The saturation field of the spin-½ Heisenberg comb on a J₁–J₂ backbone

Each cell n ∈ ℤ has spins aₙ and bₙ of length ½ (ħ = 1), and

H = H₀ − h Sᶻ_total, with H₀ = Σₙ [−aₙ·aₙ₊₁ + 2 aₙ·bₙ + aₙ·aₙ₊₂].

Bracket h_sat, the least h at which the polarized state is a ground state.

Bounds and percentage ranges are rounded outwards (lower ends down, upper ends up), but values after ≈ are rounded to the nearest. Excesses come from the printed numbers.

The polarized state has ⟨H₀⟩ = −1/4 + 2 × 1/4 + 1/4 = 0.5 per cell. A magnon (one spin lowered by a step) of momentum k costs an eigenvalue of h + T, where the Hermitian matrix T has

T_aa = −1 − cos k + cos 2k, T_bb = −1, T_ab = 1.

With u = cos k, det(h + T) = h² + 2u²h − uh − 3h − 2u² + u + 1. This is h(h − 2) at k = 0 and h² − 2 at k = π. Over all k, the largest root in h occurs at cos k = 1/4. Below it a magnon lowers the energy, so h_sat ≥ h₁ = (25 + √337)/16 ≈ 2.70985.

For each spin let ν = ½ − Sᶻ and β = S⁺. Then, summing the quadratic form over sites, H = const + β†(h + T)β + V, with

V = Σₙ [−ν(aₙ)ν(aₙ₊₁) + 2 ν(aₙ)ν(bₙ) + ν(aₙ)ν(aₙ₊₂)].

Magnons attract through ν(aₙ)ν(aₙ₊₁), so h₁ might not suffice.

N magnons that change H₀ by E prove h_sat ≥ −E/N. On Bloch sums of the magnon pairs a₁a₂, a₁b₂, a₁a₄ and b₁a₂ with momentum π, H₀ changes by [[−4, 1, 1, 1], [1, −2, 0, −0.5], [1, 0, −2, 0], [1, −0.5, 0, −2]], with lowest level at most −5.0941, so h_sat ≥ 2.5470, not yet above h₁. Each row below limits the span from the first magnon to the last, in sites ordered a₁, b₁, a₂, …, which cramps the larger N.

N | greatest span | states | momentum | mean span | h_sat ≥ | above h₁?
2 | 48 | 96 | π | 3.8 | 2.7480 | yes
3 | 24 | 552 | 0.62π | 13.5 | 2.7022 | no
4 | 16 | 1120 | 0 | 11.7 | 2.6094 | no
5 | 12 | 990 | 0 | 9.8 | 2.3069 | no
6 | 12 | 1584 | π | 10.4 | 2.1679 | no

The two magnons favour a₁a₂ (45%), a₁a₄ (13%) and a₁b₂ (10%), with the rest spread over other configurations.

From above, H is the sum of the translates of

K = −(1/2) (a₁·a₂ + a₂·a₃) + a₁·b₁ + a₂·b₂ + a₁·a₃ − h[(1/3) (aᶻ₁ + aᶻ₂ + aᶻ₃) + (1/2) (bᶻ₁ + bᶻ₂)],

whose polarized state lies below all its states with 1, 2, 3 and 4 magnons beyond h ≈ 3.6413, 3.000, 1.907 and 0.809 respectively (no larger number needs more than the highest of these), so h_sat ≤ 3.642. Longer runs of sites, and added terms that cancel between translates, give these upper bounds:

best cluster tried of each length | equal shares | best terms added | excess over 2.7480 | time
a₁…a₃ | 3.642 | 2.963 | 7.8% | 0.06 s
a₁…b₃ | 3.631 | 2.928 | 6.6% | 0.08 s
a₁…a₄ | 3.143 | 2.928 | 6.6% | 0.1 s
a₁…b₄ | 2.970 | 2.928 | 6.6% | 0.2 s
a₁…a₅ | 3.192 | 2.847 | 3.6% | 2 s

So 2.7480 ≤ h_sat ≤ 2.847, which exceeds h₁ by 1.4 to 5.1%. The lower bound comes from the row with N = 2 and greatest span 48, and the upper from the row a₁…a₅, by separate certificates that are not printed.

With coupling g on aₙ·aₙ₊₂, and 2, 3 and 4 magnons kept within spans of only 32, 16 and 10 sites, which can understate or hide their binding:

g | h₁ | reached at | from 2 to 4 magnons | best upper bound on a₁…b₄
0.25 | 2 | k = 0 | not needed | 2.0001
0.5 | (9 + √65)/8 ≈ 2.1328 | cos k = 1/2 | no clear gain | 2.1715
1.5 | (49 + √1201)/24 ≈ 3.4856 | cos k = 1/6 | 3.5555 (N = 2) | 3.8070
2 | (81 + 5√137)/32 ≈ 4.3601 | cos k = 1/8 | 4.4378 (N = 2) | 4.7377
3 | 6.2328 | cos k = 1/12 | 6.3023 (N = 2) | 6.6627